The spatial extent of the methyl anion from density matrices under an energy cap

The methyl anion, CH₃⁻, has three equal bonds from C, spaced evenly about the z axis at the polar angle ∠HCz, one of them in the yz plane. It has C–H = 1.14 Å and ∠HCz = 62°. Ĥ is the Coulomb Hamiltonian of 8 electrons (2 more are frozen) in 7 orbitals: 2a₁² 1e⁴ 3a₁² of Hartree–Fock (RHF) in aug-cc-pVDZ, and the 3 virtual combinations closest to the STO-3G space. Its rounded integrals define a finite-basis problem, not the continuum one. Energies are in mEh, with totals counted from E(RHF) = −39.508 Eh. The Fock levels are 2a₁ −615 (54% on C), 1e −234 (54% on H), 3a₁ −46 (94% on C), 2e 873 (54% on C) and 4a₁ 942 (52% on C). Percentages are uncertified weights of orbitals on sets of like atoms and, below, of vectors in excitations i → a of the RHF determinant (only the largest are listed).

ψ is the lowest of 260 ¹A′ states (in Cs), and A is the spatial extent, Σr² over the 8 active electrons, about the centre of nuclear charge (in a₀²). Operators are projected on these states. Enclose ⟨A⟩ in ψ by semidefinite programs over the 365 elements of the one- and two-electron density matrices, given the electron number N, the spin S and an upper bound U on the energy. Bounds are rounded outwards. Widths are taken from the printed bounds; other table entries, intermediate steps and diagnostics use unrounded values.

The one-electron matrix of A has the rounded eigenvalues 1.65, 2.55 (×2), 6.33, 7.31 (×2), 8.52. Filling the unrounded ones from either end with 4 pairs gives A₋ = 26.1 ≤ A ≤ A₊ = 59. Shell by shell, RHF gives 2×3.689 (2a₁) + 4×5.478 (1e) + 2×7.979 (3a₁) ≈ 45.25. Every state has ⟨O†O⟩ ≥ 0 for O ~ aa (D), a†a† (Q) and a†a (G), and ⟨O†O + OO†⟩ ≥ 0 for aaa (T1) and a†aa (T2). For O ~ a†a that keep its spin and spatial symmetry, the eigenstate ψ also obeys 11 Brillouin equations ⟨[Ĥ, O]⟩ = 0 (B) and, being the lowest, stability, ⟨[O†, [Ĥ, O]]⟩ ≥ 0 (St). So ⟨A⟩ lies between the extremes of A over all density matrices that pass these tests and have ⟨Ĥ⟩ ≤ U; no gap is needed. With U = −55.82, from full CI, verified dual solutions give these intervals, whose widths are in units of 0.102, the distance from RHF's 45.250 to the uncertified true 45.148:
conditions | largest block | seconds | energy ≥ | ⟨A⟩ | width
D and occupations ≤ 2 | 18 | 0.13 | −2065 | [29.7, 57.4] | 270
DQ | 18 | 0.18 | −171 | [41.5, 48.0] | 64
DQG | 29 | 0.35 | −62.7 | [44.3, 46.0] | 17
DQG + B | 29 | 0.32 | −62.7 | [45.02, 45.21] | 1.9
DQG + T1 + T2 | 185 | 6.9 | −55.93 | [45.04, 45.25] | 2.1
DQG + T1 + T2 + B | 185 | 6.6 | −55.93 | [45.138, 45.157] | 0.19

B removes 89% of the DQG width. It cannot raise the energy bound, since the relaxed set is closed under orbital rotations. T1 and T2 take the distance from that bound to U from 6.88 to 0.11, for which a square-root law predicts a width of 1.7×√(0.11/6.88) ≈ 0.21; it is 0.21. Keeping occupations between 0 and 2, DQG + B gives [44.99, 45.22] without D, [44.86, 45.25] without Q and [43.6, 45.4] without G.

On states of this N and S, with the squares O†O sorted by O's spin, the DQG certificates read, with rounded multipliers, A − 44.3 ⪰ 0.0610(U − Ĥ) + squares, whose mean in ψ includes 66% from singlet G, 14% from triplet Q and 12% from singlet Q; and 46.0 − A ⪰ 0.0606(U − Ĥ) + squares, whose mean in ψ includes 66% from singlet G, 13% from triplet Q and 8.2% from singlet Q. DQG's extreme one-electron density matrices (uncertified) differ most in:
element | of A | at the minimum | in ψ | at the maximum
1e–2e | 2.32 | −0.057 | −0.004 | 0.055
2a₁–4a₁ | 2.48 | −0.048 | −0.002 | 0.043
3a₁–4a₁ | 1.13 | −0.039 | 0.003 | 0.029
2e (one orbital) | 4.38 | 0.031 | 0.024 | 0.028
The minimum has |⟨[Ĥ, O]⟩| = 160 for the rotation of 2a₁ into 4a₁, and a violated doublet T2 condition, led by a†(1e) a(1e) a(4a₁). The maximum has |⟨[Ĥ, O]⟩| = 160 for the rotation of 2a₁ into 4a₁, and a violated doublet T2 condition, led by a†(1e) a(1e) a(4a₁).

Looser caps give these intervals, beside the extremes over genuine states under the same cap:
cap U | all ¹A′ states (uncertified) | DQG | DQG + B | DQG + B + St
none | – | [26.1, 59.0] | [30.6, 50.5] | [36.6, 47.3]
0 (RHF) | [42.8, 47.5] | [42.6, 47.7] | [44.57, 45.36] | [44.57, 45.36]
−54.4 (CISD) | [44.77, 45.53] | [44.2, 46.1] | [45.00, 45.22] | [45.00, 45.22]
−55.82 (full CI) | [45.124, 45.171] | [44.3, 46.0] | [45.02, 45.21] | [45.02, 45.21]

Under the RHF and CISD caps, DQG + B gives a narrower interval than perfect knowledge of which density matrices belong to states would. With no cap, B and St leave 33% of DQG's interval, and B alone 60%. The RHF value, 45.2499, is first excluded by DQG + B, and DQG + T1 + T2 + B proves that correlation in this space lowers ⟨A⟩ by 0.092 to 0.112 a₀².